Where Temple's bound loses for ¹A₁, ³A₁ and ³E in LiH₄⁵⁺ (trigonal bipyramid, R = 1.5 bohr)

Two electrons move in the continuum around fixed nuclei: Li and H(1) are the poles of a trigonal bipyramid with every edge R, and H(2), H(3) and H(4) go round its equator, where R = 1.5. In atomic units Ĥ = h₁ + h₂ + 1/r₁₂, with h = −∇²/2 − 3/r_Li − 1/r_H(1) − 1/r_H(2) − 1/r_H(3) − 1/r_H(4). Energies omit the nuclear repulsion, 6·1/1.5 + 3·3/1.5 + 3/2.449 ≈ 11.225. The point group is C3v, with Li at (0, 0, 0.87), H(1) at (0, 0, −1.57) and H(2) at (0.87, 0, −0.35) and the others placed by symmetry. In each of the sectors ¹A₁ (totally symmetric), ³A₁ and ³E (transforming like x), the levels are E₀ ≤ E₁ ≤ …, with each multiplet counted once. How is a trial function's residual spread over kinetic energy, and what does weighting it gain?

Bounds are rounded outwards (lower ones and ρ down, upper ones up), and gaps and percentages come from the printed numbers. Gaps, w and w·m are rounded up, and shares of ‖r‖² down.

Certified lower bounds on the levels of h include −6.961 (1a₁), −4.601 (2a₁), −3.647 (1e), −3.062 (3a₁), −2.778 (4a₁), −2.548 (2e) and −2.239 (3e). Their sums bound the levels of Ĥ, as the repulsion is positive. Bazley's projection, 1/r₁₂ ≥ (Q r₁₂ Q)⁻¹ with Q spanned by the pairs of 37 orbitals, restores part of it:

sector | some low configurations without repulsion | Bazley's E₀ ≥ | Bazley's E₁ ≥
¹A₁ | (1a₁)² −13.922, 1a₁ 2a₁ −11.562, 1a₁ 3a₁ −10.023 | −12.396 | −10.743
³A₁ | 1a₁ 2a₁ −11.562, 1a₁ 3a₁ −10.023, 1a₁ 4a₁ −9.739 | −10.897 | −9.484
³E | 1a₁ 1e −10.608, 1a₁ 2e −9.509, 1a₁ 3e −9.200 | −9.928 | −8.900

For a normalized ψ of K symmetrized correlated Gaussians, λ = ⟨Ĥ⟩ is an upper bound and r = (Ĥ − λ)ψ is the residual. If λ < ρ ≤ E₁, then (Ĥ − E₀)(Ĥ − ρ) ≥ 0, which gives Temple's E₀ ≥ λ − ‖r‖²/(ρ − λ). Even with half its kinetic energy, h is certified to stay above −13. So with T the electrons' kinetic energy and any s > 0, Ĥ + c ≥ (T + s)/2 for c = 26 + s/2. Dividing the product by Ĥ + c discounts the residual's short wavelengths, and gives the weighted bound E₀ ≥ λ − μ(ρ + c)/(ρ − λ) for a certified μ ≥ 2⟨r|(T + s)⁻¹|r⟩. Both norms are rounded up far enough to cover the rounding of λ.

Both norms come from m(t) = ⟨r|exp(−tT)|r⟩, in which kinetic energies above about 1/t are damped: ‖r‖² = m(0), and μ must be at least 2∫exp(−st)m(t)dt over t > 0. That integrand is convex, so trapezoids overestimate it, and any μ ≥ Σ w·m will do. The weight w is exp(−st) times the lengths of the intervals beside t, with 2/s for the unbounded one. Each sector's first table has m for several bases, and that sum for the largest, all rounded up. Its second compares some smaller bases' gaps with their error, estimated by the height δ of their λ above the best one.

¹A₁ has ρ = −10.743, s = 5 and c = 28.5:

t | m, K = 8 | m, K = 32 | m, K = 128 | w | w·m
0 | 13.8 | 2.90 | 0.499 | 1.00×10⁻⁶ | 4.99×10⁻⁷
1×10⁻⁶ | not computed | not computed | 0.0490 | 5.00×10⁻⁶ | 2.45×10⁻⁷
5×10⁻⁶ | not computed | not computed | 0.0174 | 1.90×10⁻⁵ | 3.31×10⁻⁷
2×10⁻⁵ | not computed | 0.517 | 0.00743 | 9.50×10⁻⁵ | 7.06×10⁻⁷
0.0001 | 6.29 | 0.210 | 0.00242 | 0.000480 | 1.17×10⁻⁶
0.0005 | 2.53 | 0.0849 | 0.000718 | 0.00190 | 1.37×10⁻⁶
0.002 | 0.950 | 0.0271 | 0.000243 | 0.00941 | 2.29×10⁻⁶
0.01 | 0.249 | 0.00646 | 6.65×10⁻⁵ | 0.0457 | 3.04×10⁻⁶
0.05 | 0.0472 | 0.00115 | 1.37×10⁻⁵ | 0.148 | 2.03×10⁻⁶
0.2 | 0.00873 | 0.000143 | 1.92×10⁻⁶ | 0.203 | 3.90×10⁻⁷

The sum is at most 1.21×10⁻⁵. With μ = 1.22×10⁻⁵ and λ = −12.274811 the gap is 1.22×10⁻⁵·17.757/1.531811 ≤ 0.000142, against Temple's 0.499/1.531811 ≤ 0.326. So E₀ ∈ [−12.274953, −12.274811].

K | λ | δ | ‖r‖² | μ | Temple gap/δ | weighted gap/δ
1 | −11.461 | 0.814 | 37.6 | 1.33 | 64 | 40
2 | −12.039 | 0.236 | 34.4 | 0.429 | 112 | 25
4 | −12.201 | 0.0738 | 22.9 | 0.139 | 213 | 23
8 | −12.255 | 0.0198 | 13.8 | 0.0384 | 461 | 23
16 | −12.2714 | 0.00341 | 7.49 | 0.00773 | 1437 | 26

³A₁ has ρ = −9.484, s = 5 and c = 28.5:

t | m, K = 8 | m, K = 32 | m, K = 128 | w | w·m
0 | 7.71 | 3.14 | 0.675 | 5.00×10⁻⁶ | 3.38×10⁻⁶
5×10⁻⁶ | not computed | not computed | 0.0486 | 2.00×10⁻⁵ | 9.72×10⁻⁷
2×10⁻⁵ | not computed | not computed | 0.0193 | 9.50×10⁻⁵ | 1.84×10⁻⁶
0.0001 | not computed | 0.354 | 0.00551 | 0.000480 | 2.65×10⁻⁶
0.0005 | 1.11 | 0.158 | 0.00137 | 0.00190 | 2.61×10⁻⁶
0.002 | 0.698 | 0.0548 | 0.000438 | 0.00941 | 4.13×10⁻⁶
0.01 | 0.346 | 0.0124 | 0.000131 | 0.0457 | 5.99×10⁻⁶
0.05 | 0.0809 | 0.00229 | 2.42×10⁻⁵ | 0.148 | 3.59×10⁻⁶
0.2 | 0.0168 | 0.000365 | 2.75×10⁻⁶ | 0.203 | 5.59×10⁻⁷

The sum is at most 2.58×10⁻⁵. With μ = 2.58×10⁻⁵ and λ = −10.887959 the gap is 2.58×10⁻⁵·19.016/1.403959 ≤ 0.000350, against Temple's 0.675/1.403959 ≤ 0.481. So E₀ ∈ [−10.888309, −10.887959].

K | λ | δ | ‖r‖² | μ | Temple gap/δ | weighted gap/δ
1 | −10.135 | 0.753 | 26.2 | 1.14 | 53 | 44
2 | −10.684 | 0.204 | 25.1 | 0.364 | 103 | 28
4 | −10.817 | 0.0710 | 17.6 | 0.109 | 186 | 22
8 | −10.858 | 0.0300 | 7.71 | 0.0438 | 187 | 20

³E has ρ = −8.9, s = 5 and c = 28.5:

t | m, K = 8 | m, K = 32 | m, K = 128 | w | w·m
0 | 10.3 | 2.52 | 0.573 | 5.00×10⁻⁶ | 2.87×10⁻⁶
5×10⁻⁶ | not computed | not computed | 0.0556 | 2.00×10⁻⁵ | 1.12×10⁻⁶
2×10⁻⁵ | not computed | not computed | 0.0275 | 9.50×10⁻⁵ | 2.62×10⁻⁶
0.0001 | not computed | 0.229 | 0.00922 | 0.000480 | 4.43×10⁻⁶
0.0005 | 2.21 | 0.0953 | 0.00334 | 0.00190 | 6.35×10⁻⁶
0.002 | 0.738 | 0.0380 | 0.00137 | 0.00941 | 1.29×10⁻⁵
0.01 | 0.274 | 0.0135 | 0.000460 | 0.0457 | 2.11×10⁻⁵
0.05 | 0.0601 | 0.00304 | 0.000101 | 0.148 | 1.50×10⁻⁵
0.2 | 0.0117 | 0.000430 | 1.28×10⁻⁵ | 0.203 | 2.60×10⁻⁶

The sum is at most 6.90×10⁻⁵. With μ = 6.91×10⁻⁵ and λ = −9.91649 the gap is 6.91×10⁻⁵·19.6/1.01649 ≤ 0.00134, against Temple's 0.573/1.01649 ≤ 0.564. So E₀ ∈ [−9.91783, −9.91649].

K | λ | δ | ‖r‖² | μ | Temple gap/δ | weighted gap/δ
1 | −9.140 | 0.776 | 22.6 | 1.07 | 121 | 113
2 | −9.693 | 0.223 | 23.0 | 0.365 | 130 | 40
4 | −9.838 | 0.0785 | 16.5 | 0.116 | 224 | 31
8 | −9.895 | 0.0215 | 10.3 | 0.0402 | 481 | 37

At most 2.72 m(t) of ‖r‖² can lie at kinetic energies T < 1/t, so the rest lies higher. That share is shown for the largest basis, using a lower bound on its ‖r‖². The table also gives the factors by which the error and the two norms fall as K grows, and the enclosure's width relative to the ionization energy (the ion's ground energy, from a separate trial function, less this level's upper bound: −6.960 + 12.274 = 5.314 for ¹A₁, −6.960 + 10.887 = 3.927 for ³A₁, −6.960 + 9.916 = 2.956 for ³E).

sector | share of ‖r‖² | K | δ falls by | μ by | ‖r‖² by | width | seconds for the largest basis
¹A₁ | 1 − 2.72·0.0490/0.498 ≥ 73% at T > 1000000 | 4 → 16 | 22 | 18 | 3.1 | 0.0027% | 71
³A₁ | 1 − 2.72·0.0486/0.674 ≥ 80% at T > 200000 | 2 → 8 | 6.8 | 8.3 | 3.3 | 0.0089% | 69
³E | 1 − 2.72·0.0556/0.572 ≥ 73% at T > 200000 | 2 → 8 | 10 | 9.1 | 2.2 | 0.045% | 68